Two electrons in LiH₃⁴⁺, with neighbouring nuclei 0.6 bohr apart

Nuclei of charges 3, 1, 1 and 1 are fixed with the last three 0.6 bohr from the first, along perpendicular axes. In atomic units and in the continuum, an electron has h = −∇²/2 − Σ Zₖ/rₖ. Bound the lowest level E of H = h₁ + h₂ + 1/r₁₂.

Final and intermediate bounds are rounded outwards (lower ones down, upper ones up). Gaps come from the printed bounds.

1. The united atom. Sharing the kinetic energy and the repulsion as 1/2, 1/6, 1/6, 1/6 makes H an average of ions of charge 6. Their bare ground state has ⟨r₁₂⟩ = 35/96, so Bazley's projection gives E ≥ −36 + min(96/35, 27/2) = −1164/35 ≥ −33.26.

2. The two lowest levels e₁ and e₂ of h. With K = (κ² − ∇²)/2, each 1/rₖ is K/κ on e^(−κrₖ) and at most K/(2κ) on its K-orthogonal complement (Coulomb Sturmians). In K's inner product their normalized overlap is S = (1 + κd)e^(−κd) at distance d. So h's nth level is at least −κ²/2 if Σ Zₖ + λₙ ≤ 2κ, where λₙ is the nth largest eigenvalue of SₖₗZₗ.
At κ = 4.64, S is at most 0.2339 (d = 0.6) and 0.0963 (d = 0.6√2), and λ₁ is at most the largest row sum with the weights 1, 0.34, 0.34, 0.34:
nucleus 1: 3 + 1.02·0.2339 ≤ 3.239
nuclei 2, 3 and 4: 1 + (3·0.2339 + 0.68·0.0963)/0.34 ≤ 3.257
As 6 + 3.257 ≤ 2·4.64, e₁ ≥ −4.64²/2 ≥ −10.77.
At κ = 3.69, S, rounded up by less than 0.001, is 0.352 and 0.181, and by interlacing λ₂ is at most the largest absolute row sum after removing nucleus 1:
nuclei 2, 3 and 4: 1 + 2·0.181 = 1.362
As 6 + 1.362 ≤ 2·3.69, e₂ ≥ −6.81. Without repulsion, E ≥ −2·10.77 = −21.54.

3. Projecting on the unknown orbital. With Δ = e₂ − e₁, the dipole sum rule limits each coordinate's variance in h's ground state to 1/(2Δ), so ⟨r₁₂⟩ ≤ √(3/Δ) for two electrons in it. Bazley's bound 2e₁ + min(√(Δ/3), Δ) rises with both levels, so their lower bounds may stand in.
E ≥ −2·10.77 + min(√(3.96/3), 3.96) ≥ −20.40.

4. A trial state. Put both electrons in e^(−s) at nucleus 1, with s = 3r. Its kinetic energy is (1/2)·3², its self-repulsion is (5/8)·3, and its potential is 3·v(s), with v = 1/s − (1/s + 1)e^(−2s).
Charge 3 at the centre: v = 1.
Charge 3 at distance 0.6: s = 1.8 and v ≥ 0.51305.
So E ≤ 3² − 6·(3 + 3·0.51305) + (5/8)·3 ≤ −16.35.

Result: −20.40 ≤ E ≤ −16.35. Relative to the trial state's total binding, 16.35, the gaps are 103% (united atom), 31.7% (no repulsion) and 24.8% (sum rule). A Gaussian basis gives e₁ ≈ −9.38 and e₂ ≈ −4.20 (uncertified), with which step 3 would give −17.45.

Second case. Nuclei of charges 3, 1, 1 and 1 are fixed with the last three 0.8 bohr from the first, along perpendicular axes.

1. The united atom. As in the last case.

2. The two lowest levels e₁ and e₂ of h.
At κ = 4.56, S is at most 0.1211 (d = 0.8) and 0.0354 (d = 0.8√2), and λ₁ is at most the largest row sum with the weights 1, 0.18, 0.18, 0.18:
nucleus 1: 3 + 0.54·0.1211 ≤ 3.066
nuclei 2, 3 and 4: 1 + (3·0.1211 + 0.36·0.0354)/0.18 ≤ 3.090
As 6 + 3.090 ≤ 2·4.56, e₁ ≥ −4.56²/2 ≥ −10.40.
At κ = 3.59, S, rounded up by less than 0.001, is 0.220 and 0.088, and by interlacing λ₂ is at most the largest absolute row sum after removing nucleus 1:
nuclei 2, 3 and 4: 1 + 2·0.088 = 1.176
As 6 + 1.176 ≤ 2·3.59, e₂ ≥ −6.45. Without repulsion, E ≥ −2·10.40 = −20.8.

3. Projecting on the unknown orbital.
E ≥ −2·10.40 + min(√(3.95/3), 3.95) ≥ −19.66.

4. A trial state. Put both electrons in e^(−s) at nucleus 1, with s = 2.9r. Its kinetic energy is (1/2)·2.9², its self-repulsion is (5/8)·2.9, and its potential is 2.9·v(s), with v = 1/s − (1/s + 1)e^(−2s).
Charge 3 at the centre: v = 1.
Charge 3 at distance 0.8: s = 2.32 and v ≥ 0.41721.
So E ≤ 2.9² − 5.8·(3 + 3·0.41721) + (5/8)·2.9 ≤ −14.43.

Result: −19.66 ≤ E ≤ −14.43. Relative to the trial state's total binding, 14.43, the gaps are 130% (united atom), 44.1% (no repulsion) and 36.2% (sum rule). A Gaussian basis gives e₁ ≈ −8.28 and e₂ ≈ −4.00 (uncertified), with which step 3 would give −15.37.

Third case. Nuclei of charges 3, 1, 1 and 1 are fixed with the last three 1.4 bohr from the first, along perpendicular axes.

1. The united atom. As in the last case.

2. The two lowest levels e₁ and e₂ of h.
At κ = 4.51, S is at most 0.0133 (d = 1.4) and 0.0014 (d = 1.4√2), and λ₁ is at most the largest row sum with the weights 1, 0.02, 0.02, 0.02:
nucleus 1: 3 + 0.06·0.0133 ≤ 3.001
nuclei 2, 3 and 4: 1 + (3·0.0133 + 0.04·0.0014)/0.02 ≤ 2.998
As 6 + 3.001 ≤ 2·4.51, e₁ ≥ −4.51²/2 ≥ −10.18.
At κ = 3.51, S, rounded up by less than 0.001, is 0.044 and 0.008, and by interlacing λ₂ is at most the largest absolute row sum after removing nucleus 1:
nuclei 2, 3 and 4: 1 + 2·0.008 = 1.016
As 6 + 1.016 ≤ 2·3.51, e₂ ≥ −6.17. Without repulsion, E ≥ −2·10.18 = −20.36.

3. Projecting on the unknown orbital.
E ≥ −2·10.18 + min(√(4.01/3), 4.01) ≥ −19.21.

4. A trial state. Put both electrons in e^(−s) at nucleus 1, with s = 2.7r. Its kinetic energy is (1/2)·2.7², its self-repulsion is (5/8)·2.7, and its potential is 2.7·v(s), with v = 1/s − (1/s + 1)e^(−2s).
Charge 3 at the centre: v = 1.
Charge 3 at distance 1.4: s = 3.78 and v ≥ 0.26389.
So E ≤ 2.7² − 5.4·(3 + 3·0.26389) + (5/8)·2.7 ≤ −11.49.

Result: −19.21 ≤ E ≤ −11.49. Relative to the trial state's total binding, 11.49, the gaps are 189% (united atom), 77.2% (no repulsion) and 67.2% (sum rule). A Gaussian basis gives e₁ ≈ −6.66 and e₂ ≈ −3.46 (uncertified), with which step 3 would give −12.29.